From DQ towards DQG, one inequality at a time: FSC, (5e, 5o)

The model geometry is Cs, with these bond lengths in Å: C–S 1.59; S–F 1.67. Angle: F–S–C 113°. H is the Coulomb Hamiltonian of 5 electrons in the 5 natural orbitals of a ²A′ CASSCF/cc-pVDZ solution, with 13 inner orbitals (10 a′, 3 a″) kept full. This finite model is defined by its integrals in double precision, and its lower bounds say nothing about the continuum.

Orbitals (Cs labels; main atomic weights):
1 (a′): σ(C–S); S 3p 47%, C 2s 24%
2 (a′): on C; C 2s 59%, C 2p 38%
3 (a′): on C; C 2p 80%, S 3p 8%
4 (a″): π*(C–S); C 2p 76%, S 3p 17%
5 (a′): σ*(C–S); C 2p 34%, S 3p 27%, S 3s 13%, non-valence 12%

The determinant Φ with occupations |22100⟩ and unpaired spins up lies at −534.6731 hartree. E is H's lowest doublet eigenvalue, in millihartree (mEh) from there, and −E will be called the correlation energy. Starting from the DQ lower bound, how much does each short violated inequality of type G buy?

Energy bounds are rounded outwards (lower ones down, upper ones up). The gaps and percentages that follow come from the printed numbers.

⟨H⟩ is linear in the one- and two-electron density matrices (the moments), so its minimum under conditions that every state obeys is a lower bound, here certified in interval arithmetic. The minimizing moments are called the optimum. With annihilators a, occupations n = a†a and their total N, ⟨B†B⟩ ≥ 0 for any linear combination B of monomials aa (D), a†a† (Q) or a†a (G). With S_z = S = 1/2, the sum rules are ⟨X(N↑ − 3)⟩ = ⟨X(N↓ − 2)⟩ = ⟨XS₊⟩ = 0 for X = 1 or a†a.

Full CI (40 ²A′ functions) gives a state Ψ with the leading weights |22100⟩ 0.971, |20120⟩ 0.018, |02102⟩ 0.0032, |20102⟩ 0.0021, |11102⟩ 0.0015, |21101⟩ 0.0012 and occupations 1.989, 1.955, 1.000, 0.038, 0.017. Ψ proves E ≤ −30.068 and is numerically exact, so a lower bound's gap to that is its own slack. DQ gives E ≥ −44.37, a gap of 48% of the correlation energy, and DQG gives E ≥ −31.966 (6.3%, in 0.07 s). Each step below finds a few monomials that expose a violation in the last optimum, imposes the condition on all their combinations (a small block of its matrix), and minimizes again. Progress is given as a share of the way from DQ to DQG. Moments are uncertified, and those of the DQ optimum include the occupations 1.972, 1.943, 1.007, 0.046, 0.032.

Step 1. The optimum violates G on orbital 4 [π*(C–S)]. For B = a†₄↑a₄↓, B†B = (1−n₄↑)n₄↓ = n₄↓ − n₄↑n₄↓ has the rounded mean 0.000 in Ψ, but −0.013 in that optimum. Then E ≥ −42.48, up by 1.89, and 15% of the way.

Step 2. The optimum violates G on orbital 5 [σ*(C–S)]. For B = a†₅↑a₅↓, B†B = (1−n₅↑)n₅↓ = n₅↓ − n₅↑n₅↓ has the rounded mean 0.000 in Ψ, but −0.008 in that optimum. Then E ≥ −40.21, up by 2.27, and 34% of the way.

Step 3. The optimum violates G on orbital 2 [on C]. For B = a†₂↑a₂↓, B†B = (1−n₂↑)n₂↓ = n₂↓ − n₂↑n₂↓ has the mean 0.001 in Ψ, but −0.007 in that optimum. Then E ≥ −39.43, up by 0.78, and 40% of the way.

Step 4. The optimum violates G on orbitals 1 [σ(C–S)] and 2 [on C]. Take B₁ = a†₂↑a₂↓ and B₂ = a†₁↑a₂↓.
rounded mean of | Ψ | after step 3
B₁†B₁ = (1−n₂↑)n₂↓ = n₂↓ − n₂↑n₂↓ | 0.001 | 0.000
B₂†B₂ = (1−n₁↑)n₂↓ = n₂↓ − n₁↑n₂↓ | 0.003 | 0.000
B₁†B₂ = −n₂↓a†₁↑a₂↑ | −0.001 | −0.005
In the last column B₁ has a mean square of about zero, which by Cauchy–Schwarz leaves no room for such a cross term. For B = B₁ + B₂, ⟨B†B⟩ = 0.000 + 0.000 − 2×0.005 = −0.010, against 0.002 in Ψ. Then E ≥ −39.02, up by 0.41, and 43% of the way.

Step 5. The optimum violates G on orbitals 1 [σ(C–S)], 2 [on C] and 4 [π*(C–S)]. Take B₁ = a†₄↑a₂↑, B₂ = a†₂↓a₄↓ and B₃ = a†₁↓a₄↓.
rounded mean of | Ψ | after step 4
B₁†B₁ = n₂↑(1−n₄↑) = n₂↑ − n₂↑n₄↑ | 0.9776 | 0.9741
B₂†B₂ = (1−n₂↓)n₄↓ = n₄↓ − n₂↓n₄↓ | 0.0189 | 0.0213
B₃†B₃ = (1−n₁↓)n₄↓ = n₄↓ − n₁↓n₄↓ | 0.0005 | 0.0056
B₁†B₂ = a†₂↑a₄↑a†₂↓a₄↓ = a†₂↑a†₂↓a₄↓a₄↑ | −0.1344 | −0.1359
B₁†B₃ = a†₂↑a₄↑a†₁↓a₄↓ = −a†₁↓a†₂↑a₄↓a₄↑ | −0.0175 | −0.0436
B₂†B₃ = −n₄↓a†₁↓a₂↓ | 0.0025 | −0.0038
For B = B₁ + 4B₂ + 4B₃, the last column gives ⟨B†B⟩ = 0.9741 + 16×0.0213 + 16×0.0056 − 8×0.1359 − 8×0.0436 − 32×0.0038 = −0.1531, against 0.1528 in Ψ. Then E ≥ −38.51, up by 0.51, and 47% of the way.

Step 6. The optimum violates G on orbitals 1 [σ(C–S)] and 2 [on C]. Take B₁ = a†₂↑a₁↓ and B₂ = a†₁↑a₂↓.
rounded mean of | Ψ | after step 5
B₁†B₁ = n₁↓(1−n₂↑) = n₁↓ − n₁↓n₂↑ | 0.0207 | 0.0136
B₂†B₂ = (1−n₁↑)n₂↓ = n₂↓ − n₁↑n₂↓ | 0.0035 | 0.0006
B₁†B₂ = a†₁↓a₂↑a†₁↑a₂↓ = −a†₁↑a†₁↓a₂↓a₂↑ | −0.0036 | −0.0076
In the last column the cross term's size exceeds the Cauchy–Schwarz limit √(0.0136×0.0006) = 0.0029. For B = B₁ + 2B₂, ⟨B†B⟩ = 0.0136 + 4×0.0006 − 4×0.0076 = −0.0144, against 0.0203 in Ψ. Then E ≥ −38.36, up by 0.15, and 48% of the way.

Step 7. The optimum violates G on orbitals 1 [σ(C–S)] and 2 [on C]. Take B₁ = a†₂↑a₂↓ and B₂ = a†₁↑a₁↓.
rounded mean of | Ψ | after step 6
B₁†B₁ = (1−n₂↑)n₂↓ = n₂↓ − n₂↑n₂↓ | 0.0014 | 0.0004
B₂†B₂ = (1−n₁↑)n₁↓ = n₁↓ − n₁↑n₁↓ | 0.0012 | −0.0005
B₁†B₂ = a†₂↓a₂↑a†₁↑a₁↓ = a†₁↑a†₂↓a₂↑a₁↓ | −0.0011 | −0.0024
The last column's −0.0005 for B₂ is already impossible, and the cross term makes it worse. For B = B₁ + B₂, ⟨B†B⟩ = 0.0004 − 0.0005 − 2×0.0024 = −0.0049, against 0.0004 in Ψ. Then E ≥ −38.20, up by 0.16, and 50% of the way.

Step 8. The optimum violates G on orbitals 1 [σ(C–S)] and 2, 3 [on C]. Take B₁ = a†₃↑a₁↓ and B₂ = a†₃↑a₂↓.
rounded mean of | Ψ | after step 7
B₁†B₁ = n₁↓(1−n₃↑) = n₁↓ − n₁↓n₃↑ | 0.0010 | 0.0001
B₂†B₂ = n₂↓(1−n₃↑) = n₂↓ − n₂↓n₃↑ | 0.0013 | −0.0004
B₁†B₂ = (1 − n₃↑)a†₁↓a₂↓ | −0.0006 | −0.0029
The last column's −0.0004 for B₂ is already impossible, and the cross term makes it worse. For B = B₁ + B₂, ⟨B†B⟩ = 0.0001 − 0.0004 − 2×0.0029 = −0.0061, against 0.0011 in Ψ. Then E ≥ −38.04, up by 0.16, and 51% of the way.

Step 9. The optimum violates G on orbitals 2 [on C] and 5 [σ*(C–S)]. Take B₁ = a†₂↑a₅↓ and B₂ = a†₂↑a₂↓.
rounded mean of | Ψ | after step 8
B₁†B₁ = (1−n₂↑)n₅↓ = n₅↓ − n₂↑n₅↓ | 0.0029 | 0.0038
B₂†B₂ = (1−n₂↑)n₂↓ = n₂↓ − n₂↑n₂↓ | 0.0014 | 0.0004
B₁†B₂ = (1 − n₂↑)a†₅↓a₂↓ | −0.0006 | −0.0039
In the last column the cross term's size exceeds the Cauchy–Schwarz limit √(0.0038×0.0004) = 0.0012. For B = B₁ + B₂, ⟨B†B⟩ = 0.0038 + 0.0004 − 2×0.0039 = −0.0036, against 0.0031 in Ψ. Then E ≥ −37.94, up by 0.10, and 52% of the way.

Step 10. The optimum violates G on orbitals 3 [on C], 4 [π*(C–S)] and 5 [σ*(C–S)]. Take B₁ = a†₃↑a₅↓ and B₂ = a†₄↑a₄↓.
rounded mean of | Ψ | after step 9
B₁†B₁ = (1−n₃↑)n₅↓ = n₅↓ − n₃↑n₅↓ | 0.0005 | 0.0043
B₂†B₂ = (1−n₄↑)n₄↓ = n₄↓ − n₄↑n₄↓ | 0.0000 | 0.0000
B₁†B₂ = a†₅↓a₃↑a†₄↑a₄↓ = −a†₄↑a†₅↓a₄↓a₃↑ | 0.0000 | −0.0041
In the last column B₂ has a mean square of about zero, which by Cauchy–Schwarz leaves no room for such a cross term. For B = B₁ + B₂, ⟨B†B⟩ = 0.0043 + 0.0000 − 2×0.0041 = −0.0039, against 0.0005 in Ψ. Then E ≥ −37.92, up by 0.02, and 52% of the way.

Some later steps, taken in the same way:
step | type | the block's lowest eigenvalue | E ≥ | of the way | gap over −E
15 | G | −0.0029 | −37.47 | 56% | 25%
20 | G | −0.00096 | −36.58 | 63% | 22%
30 | G | −0.00095 | −36.28 | 65% | 21%
40 | G | −0.00077 | −35.97 | 68% | 20%

At step 10, withdrawing the block of step 1, 2, 3, 4, 5, 6, 7, 8, 9 or 10 would cost under 0.01, 2.14, under 0.01, 0.73, 0.51, 0.21, 0.22, 0.24, 0.11 or 0.02 mEh. After step 40, the whole matrix still has an eigenvalue of −0.017 in G.